9 repelling beads joined by 12 springs

Classical beads a to i move in three dimensions. Each of the springs ab, ah, bc, bd, cd, ci, de, ef, ei, fg, fi, gh has the energy r²/2, and each of the 36 pairs of beads adds 1/r, r being their distance. Springs can cross. Enclose the lowest energy E₀.

Bounds are rounded outwards (lower ones down, upper ones up), the best c down, and energies in other dimensions up. Gaps come from the printed bounds.

For any w > 0, 1/r ≥ m(w) − wr²/2 with m = (3/2)w^(1/3), and equality at w = 1/r³. Giving each pair a weight w leaves Σ m(w) plus a quadratic form in the positions, with the matrix Ω = L − L(w), where L is the springs' graph Laplacian and L(w) that of the weights. So Ω ⪰ 0 proves E₀ ≥ Σ m(w).

Equal weights. The degrees are 2, 3, 3, 3, 3, 3, 2, 2, 3, and det(λ − L) = λ(λ − 1)(λ − 3)²(λ − 5)(λ² − 5λ + 3)(λ² − 7λ + 11). Its lowest nonzero root, 0.6972, must cover the eigenvalue 9w of L(w), so w = 0.07746 (rounded down) and E₀ ≥ 23.01.

Paths. There are 12, 13, 11 pairs at graph distances D = 1, 2, 3. Try w = c/D³. By Cauchy–Schwarz a pair's r² is at most D times the sum of r² along a shortest path, so it loads each spring there by c/D², shared equally among such paths. The loads, divided by c, are
ab fg: 1 + 3/4 + 5/9 = 2.3056
ci de: 1 + 3/4 + (5/2)/9 = 2.0278
ah gh: 1 + 2/4 + 4/9 = 1.9444
bc bd ef fi: 1 + 2/4 + (5/2)/9 = 1.7778
cd ei: 1 + 1/4 = 1.25
Loads up to 1 keep Ω ⪰ 0, so c ≈ 0.4337. The unrounded c gives m ≈ 1.1354, 0.5677, 0.3785 and E₀ ≥ 25.16. Testing Ω directly allows c = 0.5524, for 27.28.

Free weights. E is convex in the Gram matrix of the beads, so its minimum in 8 dimensions is easy to find, and its unrounded distances give the best w, here rounded down.
pairs | D | r | w | m
ab fg | 1 | 1.414 | 0.353 | 1.0601
ah gh | 1 | 1.298 | 0.456 | 1.1546
bc bd ef fi | 1 | 1.233 | 0.533 | 1.2162
cd ei | 1 | 1.030 | 0.914 | 1.4557
ci de | 1 | 1.350 | 0.406 | 1.1107
ac ad eg gi | 2 | 2.430 | 0.0697 | 0.6173
ag | 2 | 2.263 | 0.0862 | 0.6626
be bi cf df | 2 | 2.246 | 0.0883 | 0.6680
bh fh | 2 | 2.421 | 0.0704 | 0.6194
ce di | 2 | 1.699 | 0.204 | 0.8830
ae ai cg dg | 3 | 2.994 | 0.0372 | 0.5007
af bg | 3 | 2.811 | 0.0449 | 0.5331
bf | 3 | 2.608 | 0.0563 | 0.5749
ch dh eh hi | 3 | 3.086 | 0.034 | 0.4859
Ω has the diagonal 0.846, 1.233, 0.714, 0.714, 0.714, 1.233, 0.846, 0.811, 0.714, and exact elimination finds only the positive pivots 0.846, 0.738, 0.476, 0.256, 0.06, 0.03, 0.007, 0.0008. So E₀ ≥ 28.8231. Weights of 14 digits (<0.01 s) give 28.831957, and with the best of 150 descents in 3D,
28.831957 ≤ E₀ ≤ 28.831958.

Relative to the upper bound, the gap is 20% with equal weights, 13% with paths, 5.4% with the best c and under 0.0001% with free weights. The relaxed optimum spans 3 dimensions (numerically), with Σx² = 11.4, 7.79, 1.06 along its principal axes. The best energies found in 1D (36.4410) and in 2D (29.4025) obey the same bound.